A spin-6 Bose gas with collision energies 3, 3, 6, 4, 5, 0, 4: bounds for all particle numbers

N bosons of spin f = 6 share one spatial mode, so each has 13 states. With n_F the number of pairs of total spin F = 0, 2, 4, 6, 8, 10, 12,
H = 3 n₀ + 3 n₂ + 6 n₄ + 4 n₆ + 5 n₈ + 4 n₁₂.
Bound the ground-state energy E_N for every N, and the energy per pair e = lim 2E_N/N².

Bounds are rounded outwards (lower ones down, upper ones up), and the certificate's constant and x_F terms down. Gaps and percentages come from the printed numbers.

The energy per pair is linear in the fractions x_F of pairs with each F, and any condensate bounds it from above. In one Zeeman state the x_F are squared Clebsch–Gordan coefficients, and the energies are about 4 for |6⟩, 2.087 for |5⟩, 3.331 for |4⟩, 3.381 for |3⟩, 3.838 for |2⟩, 3.546 for |1⟩ and 3.504 for |0⟩. The lowest has x = (0, 0, 0, 0, 0, 11/23, 12/23). Among all superpositions of two Zeeman states, the following have the two lowest interior minima. The state √p |5⟩ + √(1 − p) |0⟩ has at most (48/23) p² + 3.5038 (1 − p)² + (1532/391) p(1 − p), which is at most 2.078 at p = 0.924. The state √p |6⟩ + √(1 − p) |3⟩ has at most 4 p² + 3.3809 (1 − p)² + (40/23) p(1 − p), which is at most 2.264 at p = 0.445. Varying all 13 amplitudes gives e ≤ 2.077, with x ≈ (0.0011, 0.0003, 0.0004, 0.0675, 0.0004, 0.4809, 0.4494).

For k = 1, …, 12, the rank-k multipole's square, N + 2 Σ R_k(F) n_F with the 6j symbol R_k(F) = 13{6 6 F; 6 6 k}, isn't negative. So G_k = Σ R_k(F) x_F ≥ −1/(N − 1), which tends to 0. Minimizing over the x_F under such conditions bounds e from below. Start from e ≥ 0 at x₁₀ = 1, and each time impose the violated one that gains most.
1. G₃ = (−308 x₀ − 184 x₂ + 19 x₄ + 140 x₆ + 58 x₈ − 132 x₁₀ + 121 x₁₂)/308 is −3/7 there. Imposing G₃ ≥ 0 gives e ≥ 1.941, at x₆ = 33/68 and x₁₀ = 35/68. In its place, G₂ (which was −0.36) would give 0.789 and G₄ (which was −0.034) would give 0.097.
2. G₂ = (770 x₀ + 609 x₂ + 280 x₄ − 105 x₆ − 370 x₈ − 275 x₁₀ + 484 x₁₂)/770 is −0.25 there. Imposing G₂ ≥ 0 gives e ≥ 2.030, at x₆ = 121/646, x₁₀ = 385/782 and x₁₂ = 140/437. In its place, G₄ (which was −0.15) would give 2.030, G₈ (which was −0.097) would give 2.030 and G₁ (which was −0.083) would give 1.959.
All 12 now hold. As Σ x_F = 1,
3 x₀ + 3 x₂ + 6 x₄ + 4 x₆ + 5 x₈ + 4 x₁₂ ≥ 2.0306 + 4.44 G₃ + 0.358 G₂ + 5.0514 x₀ + 3.3387 x₂ + 3.5653 x₄ + 2.3053 x₈,
so for every N, 2.0306 N(N − 1) − 4.798 N ≤ 2E_N ≤ 2.077 N(N − 1). This certificate is rounded.

Unrounded, the best condensate has, for k ≤ 8, G₁ ≈ 0.50, G₂ ≈ 0.10, G₃ ≈ 0, G₄ ≈ 0.060, G₅ ≈ 0.19, G₆ ≈ 0.24, G₇ ≈ 0.13, G₈ ≈ 0.040. With its energy rounded up to 2.077, the excess of 0.0464 over 2.0306 comes from the certificate's terms (multiplier times value in the unrounded state), led by 0.358·0.103 for G₂ (79%), 5.0514·0.00105 for x₀ (11%), 3.5653·0.000352 for x₄ (3%), 3.3387·0.000333 for x₂ (2%) and 2.3053·0.000438 for x₈ (2%). The other 3% is rounding.

Any q of the bosons have at least the q-particle ground energy, so that energy per pair also bounds e. It can be taken for the plain H, or after subtracting the best multiples of the G_k.
q | levels | e ≥, plain | e ≥, with G_k | gap | time
2 | 7 | 0.000 | 2.030 | 3.6% | 1 ms
3 | 25 | 1.043 | 2.030 | 3.6% | 80 ms
4 | 86 | 1.391 | 2.030 | 3.6% | 0.1 s
6 | 676 | 1.669 | 2.030 | 3.6% | 0.6 s
Gaps are shares of 309/91 − 2.077, the gain over the mean pair energy. So 2.030 ≤ e ≤ 2.077. With the energy capped at that upper bound, the linear program proves that the optimal condensate has x₀ ≤ 0.010 and a spin per boson, √(42 G₁), of 3.51 to 4.81.

At finite N, the bounds on E_N are:
N | ≥ (same certificate) | ≥ (linear program at this N) | ≤ (diagonalization) | ≤ (condensate)
4 | 2.5 | 2.5 | 8.4 | 12.5
5 | 8.3 | 8.3 | 15.6 | 20.8
6 | 16.0 | 16.0 | 25.1 | 31.2
8 | 37.6 | 37.6 | 50.0 | 58.2
9 | 51.5 | 51.5 | 65.8 | 74.8